Relaxation rate of a kinetically constrained spin chain

In equilibrium the sites of an infinite chain independently hold 0 or 1, with probabilities 2/3 and 1/3. Site i is redrawn at rate 1 in the surroundings 0·00, 0·11, 1·00, 1·01, 1·10, 1·11 (the dot is site i), and is frozen otherwise. Bound the generator's gap Δ.

All bounds are rounded outwards (lower ones down, upper ones up). The percentage width comes from the printed bounds, as does the percentage after “at least”, which is rounded down.

Minus the generator is H = Σhᵢ, where hᵢ = g(1 − average over site i), and the rate g depends on the context, which is written with a dot for that site. A site with 11 on its right is always mobile, so that string can spread to free any site, and only constants are invariant.

On 2 free sites (in parentheses) between fixed ones, the nonzero blocks of H are
0(00,01,10,11)00: [[2,−1,−1,0], [−2,2,0,0], [−2,0,3,−1], [0,0,−2,2]]/3, characteristic polynomial x(x − 1)(3x² − 6x + 2), eigenvalues 0, (3 − √3)/3, 1, (3 + √3)/3
0(00,10,11)01: [[1,−1,0], [−2,3,−1], [0,−2,2]]/3, characteristic polynomial x(9x² − 18x + 7), eigenvalues 0, (3 − √2)/3, (3 + √2)/3
0(00,01,10,11)11 (and 2 more with this spectrum): [[1,−1,0,0], [−2,3,0,−1], [0,0,1,−1], [0,−2,−2,4]]/3, characteristic polynomial x(x − 1)(3x² − 6x + 1), eigenvalues 0, (3 − √6)/3, 1, (3 + √6)/3
0(01,10,11)10: [[1,0,−1], [0,1,−1], [−2,−2,4]]/3, eigenvalues 0, 1/3, 5/3
1(00,01,10,11)00 (and 1 more with this spectrum): [[2,−1,−1,0], [−2,3,0,−1], [−2,0,3,−1], [0,−2,−2,4]]/3, eigenvalues 0, 1 (×2), 2

On 3 free sites, the slowest blocks of H are
0(000,001,010,011,100,101,110,111)10: [[1,0,0,0,−1,0,0,0], [0,1,0,−1,0,0,0,0], [0,0,1,−1,0,0,0,0], [0,−2,−2,5,0,0,0,−1], [−2,0,0,0,3,0,−1,0], [0,0,0,0,0,1,0,−1], [0,0,0,0,−2,0,3,−1], [0,0,0,−2,0,−2,−2,6]]/3, characteristic polynomial x(3x − 1)(243x⁶ − 1620x⁵ + 3915x⁴ − 4176x³ + 1881x² − 284x + 9), eigenvalues 0, 0.0426, 0.203, 1/3, 0.664, …
1(000,001,010,011,100,101,110,111)01: [[2,0,−1,0,−1,0,0,0], [0,1,0,0,0,−1,0,0], [−2,0,4,−1,0,0,−1,0], [0,0,−2,3,0,0,0,−1], [−2,0,0,0,3,0,−1,0], [0,−2,0,0,0,3,0,−1], [0,0,−2,0,−2,0,5,−1], [0,0,0,−2,0,−2,−2,6]]/3, characteristic polynomial x(x − 1)(81x⁶ − 648x⁵ + 1980x⁴ − 2892x³ + 2037x² − 588x + 34), eigenvalues 0, 0.0756, 0.603, 1, 1.17, …

A short certificate, checked exactly, is M = 0.15{h₁,h₂} + 0.35{h₂,h₃} + 0.33{h₃,h₄} + 0.17{h₄,h₅} + 0.45{h₁,h₃} + 0.3{h₂,h₄} + 0.25{h₃,h₅} + 0.5{h₁,h₄} + 0.5{h₂,h₅} + {h₁,h₅} + ΣᵢΣ_P aᵢ(P) Pᵢ ≥ 0, where h = ΣP, with one projector P for each context:
context | a₁, a₂, a₃, a₄, a₅ | 1 − Σa
0·00 | 0.22, 0.25, 0.25, 0.1, 0.06 | 0.12
0·11 | 0.19, 0.24, 0.33, 0.11, 0.01 | 0.12
1·00 | 0.2, 0.2, 0.2, 0.2, 0.08 | 0.12
1·01 | −0.05, 0.03, 0.48, 0.33, 0.09 | 0.12
1·10 | −0.08, 0.14, 0.31, 0.3, 0.21 | 0.12
1·11 | 0, −0.1, 0.4, 0.31, 0.27 | 0.12
The anticommutators have total weight 1 at each distance up to 4, as in H², and farther terms commute and have products ≥ 0. So the translates of M add up to at most H² − 0.12H, and Δ ≥ 0.12.

Upper bounds. A test function Σₓe^(ikx)uₓ gives Δ ≤ f/S, its Dirichlet form over its variance, per site. Below, [w] is 1 where the string w occurs and 0 elsewhere. For u = [001] at k = π/2, f sums probability × rate × |change|² over one direction of each move that contributes: 00(1→0)00 16/243 × 2/3 × 1; 00(1→0)11 4/243 × 2/3 × 2; 10(1→0)11 2/243 × 2/3 × 1; 1(1→0)01 2/81 × 2/3 × 1. S is the Fourier sum of the covariances at all distances, and both come from unrounded values. The best few distinct bounds from each length of string, with k the best multiple of π/2 or π/3 for each u:
u | mean | covariance at distance 0, 1, … | k | S | f | Δ ≤
[0] | 2/3 | 2/9 | 0 | 2/9 | 38/243 | 19/27
[00] | 4/9 | 20/81, 8/81 | 0 | 4/9 | 80/243 | 20/27
[01] | 2/9 | 14/81, −4/81 | π | 22/81 | 38/243 | 19/33
[001] | 4/27 | 92/729, −16/729, −16/729 | π/2 | 124/729 | 64/729 | 16/31
[101] | 2/27 | 50/729, −4/729, 8/729 | π | 74/729 | 50/729 | 25/37
[0101] | 4/81 | 308/6561, −16/6561, 56/6561, −16/6561 | π | 484/6561 | 104/2187 | 78/121
[00101] | 8/243 | 0.0318, −64/59049, −64/59049, −64/59049, … | π/3 | 2072/59049 | 176/6561 | 198/259
[010101] | 8/729 | 0.0109, −64/531441, 0.00232, −64/531441, … | π | 0.01706 | 0.01621 | 0.951
Optimizing u on 2, 3, 7, 9 sites (2, 4, 64, 256 parameters, 0.5 s) gives Δ ≤ 0.574, 0.465, 0.3333, 0.3306 at k = π, 13π/24, 25π/48, 25π/48.

Lower bounds. Let εₘ be the least nonzero level of m consecutive terms with the worst fixed boundary. Terms more than 2 apart commute, so their products are ≥ 0, and ‖h‖ ≤ 1. Squaring the block and adding its translates, as Knabe did, then gives Δ ≥ (mεₘ − 2²)/(m − 2), which no length below makes positive. More flexibly, a semidefinite program makes Σᵢⱼhᵢhⱼ/(m − |i − j|) − γΣhᵢ/m + Y⊗1 − 1⊗Y ≥ 0 on the block, where Y acts on the excited states of m − 1 terms, within each class of strings that they connect. Over all translates Y cancels and only distant products are missing, so H² ≥ γH and Δ ≥ γ.
m | largest matrix | εₘ ≥ | that boundary | unknowns in Y | γ | seconds
3 | 8 | 0.0426 | 0…10 | 42 | fails (≈ −0.16) | 0.03
4 | 16 | 0.0300 | 0…01 | 217 | 0.187 | 0.06
5 | 32 | 0.0362 | 0…01 | 960 | 0.299 | 0.5
6 | 64 | 0.0374 | 0…01 | 3968 | 0.3241 | 13
7 | 128 | 0.0376 | 0…01 | – | not run | 0.09
8 | 256 | 0.0376 | 0…01 | – | not run | 0.3

What mattered at m = 5. Each version of that inequality is limited by a worst block state (uncertified), whose products at distance 0, 1, … add up to about the best γ, in units of its energy. With Y = 0 it has 4, 7, 38, 23, 28% of its energy on successive terms, whereas Y forces equal shares.
version | % of its energy in the leading contexts | products by distance | γ
Y = 0 | 1·10: 39, 0·11: 29, 1·01: 18, 0·00: 7, the rest: 7 | 1.000, −0.650, −0.683, 0.050, 0.007 | none
no products beyond distance 2 | 0·00: 37, 0·11: 27, 1·10: 17, 1·11: 9, the rest: 10 | 1.000, −0.293, −0.589 | 0.118
full | 0·00: 41, 0·11: 30, 1·10: 15, 1·11: 7, the rest: 7 | 1.000, −0.266, −0.516, 0.060, 0.022 | 0.299

So 0.3241 ≤ Δ ≤ 0.3306, a width of 2.0% of the upper bound. The level ε₈ ≤ 0.0377, with ≈0, ≈0, <1, 3, 17, 32, 39, 9% of its energy on successive terms, lies at least 88% below Δ: the ends put it inside the bulk gap.